A dilute three-dimensional Bose gas with one repulsive step

Spinless bosons fill space, with ħ = mass = 1 and a pair potential v(r) that is 1 up to r = 1 and 0 beyond. We bound the ground-state energy per particle, e, in the thermodynamic limit, at the densities n = 0.0001, n = 2×10⁻⁷, n = 10⁻¹² and n = 5×10⁻¹⁴.

Bounds on e are rounded outwards (lower ones down, upper ones up), and the gaps between them come from the printed numbers. Each k² is rounded down.

Solve ∇²f = vf outwards, with sinh(κr)/r and cosh(κr)/r, κ = √v: κ = 1 gives f′/f = 0.3130 at r = 1. Matching 1 − a/r gives the scattering length a = 0.3130/1.313 = 0.2384. Energies marked * are in units of the dilute limit, 2πna. The mean field would give e* ≤ 1.399.

Dyson's lemma. If −∇²f + vf = k²f has f > 0 and f′ ≥ 0 up to R, then integrating along rays in the other particles' Voronoi cells gives H ≥ k²X/2, where X counts the particles with a neighbour within R. The others form a packing, so their share is at most √2/(nR³) (Hales), and e ≥ k²(1 − share)/2.

From above, take such an f with f′(b) just above 0, scaled to 1 from b on. Its product over pairs has e = (n/2)∫g(v − ½∇²ln f) (Jackson–Feenberg). The bracket is nonnegative, and as f ≤ 1 the pair distribution obeys g ≤ f²/(1 − h)², with h = n∫(1 − f²). So e ≤ e₂/(1 − h)², where e₂ = (n/2)∫(f′² + vf²).

Quantity | n = 0.0001 | n = 2×10⁻⁷ | n = 10⁻¹² | n = 5×10⁻¹⁴
na³ | 1.35×10⁻⁶ | 2.71×10⁻⁹ | 1.35×10⁻¹⁴ | 6.77×10⁻¹⁶
R | 30 | 230 | 15000 | 41000
k² | 0.0000268 | 5.88×10⁻⁸ | 2.11×10⁻¹³ | 1.03×10⁻¹⁴
packed share | 0.52378 | 0.581 | 0.419 | 0.410
e* ≥ | 0.0426 | 0.0411 | 0.0409 | 0.0405
b | 10 | 80 | 5000 | 15000
h | 0.00604 | 0.000770 | 0.0000150 | 6.76×10⁻⁶
e₂* | 1.0293 | 1.0036 | 1.00006 | 1.0000
e* ≤ | 1.0419 | 1.0052 | 1.0001 | 1.0001

Cells (Lieb–Yngvason). In Neumann cells of side ℓ, keep a share η of the kinetic energy, with gap Δ = ηπ²/(2ℓ²), and turn the rest into UX, with U = (1 − η)k²/2. In the constant state |0⟩ of p particles, let q be the chance that a pair is within R, and q₀ ≤ 1 its value without walls. Then ⟨X⟩ ≥ x = p(q/q₀)(1 − (1 − q₀)^(p−1)), and counting pairs gives ⟨X²⟩/⟨X⟩ ≤ w = min(p, p(p − 1)q[2 + (p − 2)(4q₀ + (p − 3)q)]/x). Since X ≥ X|0⟩⟨0|X/⟨X⟩, the cell's energy Eₚ is at least the smaller root of E² − (Δ + Uw)E + ΔUx, and E₁ = 0. If Eₚ ≥ μp − c up to a p at which Eₚ ≥ μp, superadditivity extends that to all p, and e ≥ μ − c/(nℓ³). The tables show a few p, and their x, w and Eₚ* use unrounded inputs.

n = 0.0001: ℓ = 31, R = 10, k² = 0.000746 and η = 0.35 give Δ* = 12.0, U* = 1.62 and q = 0.09498. Take μ* = 0.4039.
p | 2 | 6 | 10
x | 0.1900 | 2.153 | 5.028
w | 2.000 | 6.000 | 10.00
Eₚ* | 0.2461 | 2.136 | 4.045
Eₚ* − μ*p | −0.5617 | −0.2874 | 0.006
The worst of all p ≤ 10 is p = 2, so e* ≥ 0.4039 − 0.5617/2.9791, which certifies 0.215.

n = 2×10⁻⁷: ℓ = 310, R = 59, k² = 0.0000035 and η = 0.25 give Δ* = 42.9, U* = 4.38 and q = 0.02309. Take μ* = 0.7310.
p | 2 | 3 | 6 | 11 | 16
x | 0.04617 | 0.1365 | 0.6537 | 2.234 | 4.549
w | 2.000 | 2.147 | 2.902 | 5.346 | 9.522
Eₚ* | 0.1685 | 0.4951 | 2.304 | 7.085 | 11.72
Eₚ* − μ*p | −1.2935 | −1.6979 | −2.082 | −0.956 | 0.024
The worst of all p ≤ 16 is p = 6, so e* ≥ 0.7310 − 2.082/5.9582, which certifies 0.381.

n = 10⁻¹²: ℓ = 30000, R = 2600, k² = 4.06×10⁻¹¹ and η = 0.087 give Δ* = 318, U* = 12.4 and q = 0.002469. Take μ* = 1.375.
p | 2 | 13 | 27 | 58 | 88
x | 0.004937 | 0.3794 | 1.675 | 7.568 | 16.85
w | 2.000 | 2.428 | 3.883 | 11.01 | 23.54
Eₚ* | 0.05669 | 4.344 | 18.99 | 79.46 | 141.9
Eₚ* − μ*p | −2.69331 | −13.531 | −18.135 | −0.29 | 20.9
The worst of all p ≤ 88 is p = 27, so e* ≥ 1.375 − 18.135/27, which certifies 0.703.

n = 5×10⁻¹⁴: ℓ = 92000, R = 6500, k² = 2.6×10⁻¹² and η = 0.069 give Δ* = 537, U* = 16.2 and q = 0.001363. Take μ* = 1.482.
p | 2 | 19 | 38 | 88 | 137
x | 0.002725 | 0.4602 | 1.866 | 9.797 | 23.02
w | 2.000 | 2.502 | 4.035 | 13.28 | 30.28
Eₚ* | 0.04154 | 7.001 | 28.21 | 138.7 | 261.0
Eₚ* − μ*p | −2.92246 | −21.157 | −28.106 | 8.284 | 57.966
The worst of all p ≤ 137 is p = 38, so e* ≥ 1.482 − 28.106/38.9344, which certifies 0.760.

Result | n = 0.0001 | n = 2×10⁻⁷ | n = 10⁻¹² | n = 5×10⁻¹⁴
e* ≥, cells reoptimized for Temple's Ux(Δ − Uw)/(Δ − Ux) | 0.184 | 0.339 | 0.699 | 0.755
best gap/upper bound | 79% | 62% | 30% | 24%